Levels of the one-dimensional well sech(x) − sech³(x), from integrals of the potential

On the whole line, H = −d²/dx² − g v(x), with v = sech(x) − sech³(x). Write its levels as −κ², with κ₁ > κ₂ > …. Bound κ₁ for g = 0.12, 0.4, 0.92, 1.5, 3 and 8, using only integrals of v and its derivatives. Relative errors are in brackets.

Bounds are rounded outwards (lower ones down, upper ones up). Percentages come from the printed numbers.

The Faddeev–Zakharov trace identities say that Σκ = I₁ + m₀, Σκ³ = I₃ − 3m₂, Σκ⁵ = I₅ + 5m₄ and Σκ⁷ = I₇ − 7m₆. The I are the Korteweg–de Vries integrals below, and mₙ = −∫₀^∞ kⁿ ln|t(k)| dk/π, where t is the transmission amplitude. Since |t| ≤ 1, the mₙ are moments of a positive measure, and dropping them gives bounds that alternate in direction.

Here v′ = (3 sech²(x) − 1) sech(x) tanh(x) and v″ = (−1 + 2 tanh²(x) + 3 sech²(x) − 12 sech²(x) tanh²(x)) sech(x). Over the whole line, and enclosed in interval arithmetic,
∫v = π/2 ≈ 1.5707963
∫v² = 2/5 = 0.4
∫v³ = 5π/128 ≈ 0.12271846
∫v⁴ = 4/99 ≈ 0.04040404
∫v′² = 46/105 ≈ 0.4380952
∫vv′² = 7π/256 ≈ 0.08590292
∫v″² = 314/105 ≈ 2.990476

I₁ = (1/4)∫gv ≈ 0.3926991g
I₃ = (3/16)∫g²v² ≈ 0.07500000g²
I₅ = (5/32)∫(g³v³ − g²v′²/2) ≈ 0.01917476g³ − 0.03422619g²
I₇ = (35/256)∫(g⁴v⁴ − 2g³vv′² + g²v″²/5) ≈ 0.005523990g⁴ − 0.02348908g³ + 0.08177083g²

For g ≤ 0.92 there is exactly one level: I₁ > 0 requires one, a wall at x = 0 removes at most one, and a validated node count finds none on either side of it. So κ₁ lies above I₁ and I₅^(1/5) (if I₅ > 0), and below I₃^(1/3) and I₇^(1/7). Cauchy–Schwarz does better: m₂² ≤ m₀m₄ raises the lower bound, and m₄² ≤ m₂m₆ lowers the upper one. Errors are measured from the middle of the node count's interval.
- g = 0.12: the four integrals are about 0.0471239, 0.00108000, −0.000459723 and 0.00113806. So κ₁ is above 0.0471 (40%), and below 0.1026 (30%) and 0.380 (380%). Cauchy–Schwarz leaves 0.0482 (39%) to 0.0972 (23%), and node counting gives 0.07909 < κ₁ < 0.07910.
- g = 0.4: the four integrals are about 0.157080, 0.0120000, −0.00424901 and 0.0117214. So κ₁ is above 0.157 (24%), and below 0.229 (10%) and 0.530 (155%). Cauchy–Schwarz leaves 0.164 (21%) to 0.219 (5.6%), and node counting gives 0.2074 < κ₁ < 0.2075.
- g = 0.92: the four integrals are about 0.361283, 0.0634800, −0.0140379 and 0.0548775. So κ₁ is above 0.361 (2.9%), and below 0.399 (7.3%) and 0.661 (78%). Cauchy–Schwarz leaves 0.3666 (1.4%) to 0.383 (3.0%), and node counting gives 0.37180 < κ₁ < 0.37181.

With any number of levels, κ₁³ ≤ I₃, κ₁⁷ ≤ I₇ and κ₁² ≥ I₅/I₃. If κ₁³ has to exceed I₃/2, then κ₁⁵ + (I₃ − κ₁³)^(5/3) ≥ I₅ is stronger.
- g = 1.5: the four integrals are about 0.589049, 0.168750, −0.0122941 and 0.132674. So κ₁ is below 0.553 (8.5%) and 0.750 (47%), with no lower bound as I₅ < 0. As I₁ exceeds the best upper bound, there are at least two levels. Node counting gives 0.5098 < κ₁ < 0.5099, and numerically κ ≈ 0.5099 and 0.1776, whose cubes make up 82% of I₃.
- g = 3: the four integrals are about 1.17810, 0.675000, 0.209683 and 0.549176. So κ₁ is below 0.878 (13%) and 0.918 (18%), and above 0.557 (28%). As I₁ exceeds the best upper bound, there are at least two levels. Node counting gives 0.7785 < κ₁ < 0.7786, and numerically κ ≈ 0.7786 and 0.5232, whose cubes make up 91% of I₃.
- g = 8: the four integrals are about 3.14159, 4.80000, 7.62700 and 15.8332. So κ₁ is below 1.69 (23%) and 1.49 (8.1%), and above 1.26 (8.6%). As I₁ exceeds twice the best upper bound, there are at least three levels. Node counting gives 1.378 < κ₁ < 1.379, and numerically κ ≈ 1.379, 1.246, 0.4719 and 0.1946, whose cubes make up 97% of I₃.